Bounds on ground-state correlations in the Hubbard model on the dimerized chain at n = 3/4

Spin-½ electrons move on an infinite one-dimensional lattice with sites A and B in each cell. Each cell's bonds, with the far end's cell offset in brackets, are of two types:
  α (strong): A–B, with t = 1
  β (weak): B–A(1), with t = 0.8
Each site has two bonds.

  H = −Σ_bonds t T_ij + Σ_sites U d_i,

with T_ij = Σ_σ (c†_iσ c_jσ + h.c.), n_i = n_i↑ + n_i↓ and d_i = n_i↑ n_i↓. Here U = 10. There are n = 3/4 electrons per site, or 3/2 per cell, and e is the ground-state energy per site. What can be proved about ⟨d(A0)⟩ and ⟨T(B0,A1)⟩ and about other local means, in any ground state averaged over the translations and point symmetries of H? Sites are named by position, so B1 is site B of cell 1.

Bounds and proved ranges are rounded outwards (lower ends down, upper ends up), and a tiny safety margin can shift even round values. Percentages and ratios come from the printed numbers.

Averaging also over spin rotations changes none of the means bounded here. The state's expectation values (moments) have the given density, and obey four more kinds of constraint. Minimizing and maximizing a mean over all symmetric moments that do so is a semidefinite program, whose dual certifies the range.

Positivity: ⟨O†O⟩ ≥ 0 for every O on one bond, and for all linear combinations of the following. Operators are taken from windows: those of radius 0 to 5, counted in bonds, around the site A0 hold 1, 3, 5, 7, 9 and 11 sites. The largest supplies c_i; b_i. That of radius 2 supplies S_i; {n_i, n_i²}; c_i c_i; c†_i c_j; c_i c_j; ñ_i c_j; S_i c_j; c†_i c_j c_j; S_i S_j; c†_i c_j c_k; S_i c_l. Here a pair i, j is a bond; a triple i, j, k is any three connected sites; l is two bonds from i; ñ_i = n_i − 1; b_iσ = (2n_i,−σ − 1)c_iσ; S is the spin. Adjoints and all spin components are included. Positivity is also imposed for all O on the sites A0 B0 A1. These involve 771 moments and give e ≥ −0.5909.

Energy: a ground state lies below every trial state. Uncorrelated sites, filled at random so as to minimize just the on-site terms, have energy 0. A Hartree–Fock state (local spins up to 0.38, a net spin of 0.38 per site) gives e ≤ −0.4057. Matrix-product states of bond dimension 16, 40 and 100 give e ≤ −0.5482, −0.5510 and −0.5514. So the moments' energy is held below −0.5514.

Stationarity: ⟨[H, O]⟩ = 0 for every number-conserving O. A search among O of low degree gave 31 independent equations with no new moments, raising the bound to −0.5905. Examples follow. We write P_ij = c†_i↑ c†_i↓ c_j↓ c_j↑ + h.c., X_ij = Σ_σ (c†_iσ c_jσ + h.c.) n_i,−σ, Y_ij = Σ_σ (c†_iσ c_jσ + h.c.)(n_i,−σ − n_j,−σ)², S_ij = ½ c†_i σ c_j + h.c. (σ being the Pauli matrices) and R_kij = c†_k↑ c†_k↓ (c_i↓ c_j↑ + c_j↓ c_i↑) + h.c.
O = Σ_σ n_i,−σ c†_iσ c_jσ − h.c., with i = B0, j = A0, gives after merging equivalent terms
  4⟨d(A0)⟩ − ⟨n(A0) n(B0)⟩ + 4⟨S(A0)·S(B0)⟩ + 2⟨P(A0,B0)⟩ + 5⟨Y(A0,B0)⟩ + 0.8⟨X(A0,A1)⟩ − 0.4⟨n(B0) T(A0,A1)⟩ + 1.6⟨S(B0)·S(A0,A1)⟩ + 0.8⟨R(B0,A0,A1)⟩ = 0.
From the best trial state's unrounded means these terms are about 0.05, −0.49, −1.01, 0.04, 1.73, 0.05, −0.06, −0.39 and 0.08, which cancel to two decimals. Without stationarity, the moments found at the lowest and highest ⟨d(A0)⟩ make it −1.03 and 0.98.
O = Σ_σ n_i,−σ c†_iσ c_jσ − h.c., with i = A1, j = B0, gives after merging equivalent terms
  3.2⟨d(A0)⟩ + ⟨X(A1,A0)⟩ − 0.8⟨n(B0) n(A1)⟩ + 3.2⟨S(B0)·S(A1)⟩ + 1.6⟨P(B0,A1)⟩ + 5⟨Y(B0,A1)⟩ − 0.5⟨n(A1) T(B0,B1)⟩ + 2⟨S(A1)·S(B0,B1)⟩ + ⟨R(A1,B0,B1)⟩ = 0.
From the best trial state's unrounded means these terms are about 0.04, 0.05, −0.40, −0.64, 0.02, 1.38, −0.07, −0.48 and 0.10, which cancel to two decimals. Without stationarity, the moments found at the lowest and highest ⟨d(A0)⟩ make it −0.91 and 0.84.

Stability: the state is a ground state of H − μN for some chemical potential μ, so ⟨O†[H − μN, O]⟩ ≥ 0. This is imposed for linear combinations of one-site operators from the window of radius 2. Since μ is unknown, they have to conserve N. For Hermitian O it is the sum rule ⟨[O, [H, O]]⟩ ≥ 0:
  O = d(A1) gives ⟨X(A1,B1)⟩ + 0.8⟨X(B0,A1)⟩ ≥ 0;
  O = n(A1) gives ⟨T(A1,B1)⟩ + 0.8⟨T(B0,A1)⟩ ≥ 0.

The table has the proved ranges as constraints are added, and then as some are weakened again.
constraints | ⟨d(A0)⟩ | ⟨T(B0,A1)⟩ | seconds
single bonds and energy | 0.0009 to 0.0711 | 0.512 to 1.403 | <0.1
positivity and energy | 0.0028 to 0.0288 | 0.538 to 0.969 | 2
+ stationarity | 0.0088 to 0.0192 | 0.588 to 0.849 | 2
+ stability | 0.0088 to 0.0192 | 0.588 to 0.849 | 2
all four, with the mean-field ceiling −0.4057 | 0.0000 to 0.0365 | 0.177 to 0.910 | 2
no energy ceiling | 0.0000 to 0.3751 | −0.001 to 1.003 | 2
no energy ceiling and no stability | 0.0000 to 0.3751 | −1.003 to 1.003 | 2
For ⟨d(A0)⟩, stationarity narrows the range by 60%. With no ceiling it is 36 times as wide. For ⟨T(B0,A1)⟩, stationarity narrows the range by 39%. With no ceiling it is 3.8 times as wide, and there stability cuts 50% of the range.

With all constraints, the proved ranges are these, beside uncertified values.
mean | bonds apart | proved range | best trial state | mean field
⟨d(A0)⟩ | 0 | 0.0088 to 0.0192 | 0.0132 | 0.0000
⟨T(B0,A1)⟩ | 1 | 0.588 to 0.849 | 0.705 | 0.437
⟨T(A0,B0)⟩ | 1 | 0.667 to 0.904 | 0.803 | 0.462
⟨T(A0,A1)⟩ | 2 | 0.002 to 0.408 | 0.281 | −0.318
⟨T(A0,B1)⟩ | 3 | −0.486 to 0.295 | −0.072 | 0.171
⟨S(A0)·S(B0)⟩ | 1 | −0.332 to −0.051 | −0.253 | 0.127
⟨S(B0)·S(A1)⟩ | 1 | −0.315 to −0.008 | −0.200 | 0.129
⟨S(A0)·S(A1)⟩ | 2 | −0.211 to 0.050 | −0.028 | 0.134
⟨S(B0)·S(A2)⟩ | 3 | −0.339 to 0.250 | 0.020 | 0.140
⟨n(A0) n(B0)⟩ | 1 | 0.470 to 0.533 | 0.495 | 0.509
⟨n(B0) n(A1)⟩ | 1 | 0.474 to 0.547 | 0.506 | 0.515
⟨n(A0) n(A1)⟩ | 2 | 0.487 to 0.582 | 0.540 | 0.537
⟨n(B0) n(A2)⟩ | 3 | 0.429 to 0.695 | 0.557 | 0.558
⟨n(A0) n(B1)⟩ | 3 | 0.435 to 0.690 | 0.554 | 0.555
⟨P(A0,B0)⟩ | 1 | 0.009 to 0.029 | 0.019 | 0.000
⟨P(B0,A1)⟩ | 1 | 0.004 to 0.025 | 0.013 | 0.000

The sign of the spin correlation is antiferromagnetic for ⟨S(A0)·S(B0)⟩ and ⟨S(B0)·S(A1)⟩, and left open for ⟨S(A0)·S(A1)⟩ and ⟨S(B0)·S(A2)⟩. The ranges exclude the mean-field value of 9 of these means. The energy itself is known to 7.1% of the 0.5514 gained over the uncorrelated sites: −0.5905 ≤ e ≤ −0.5514.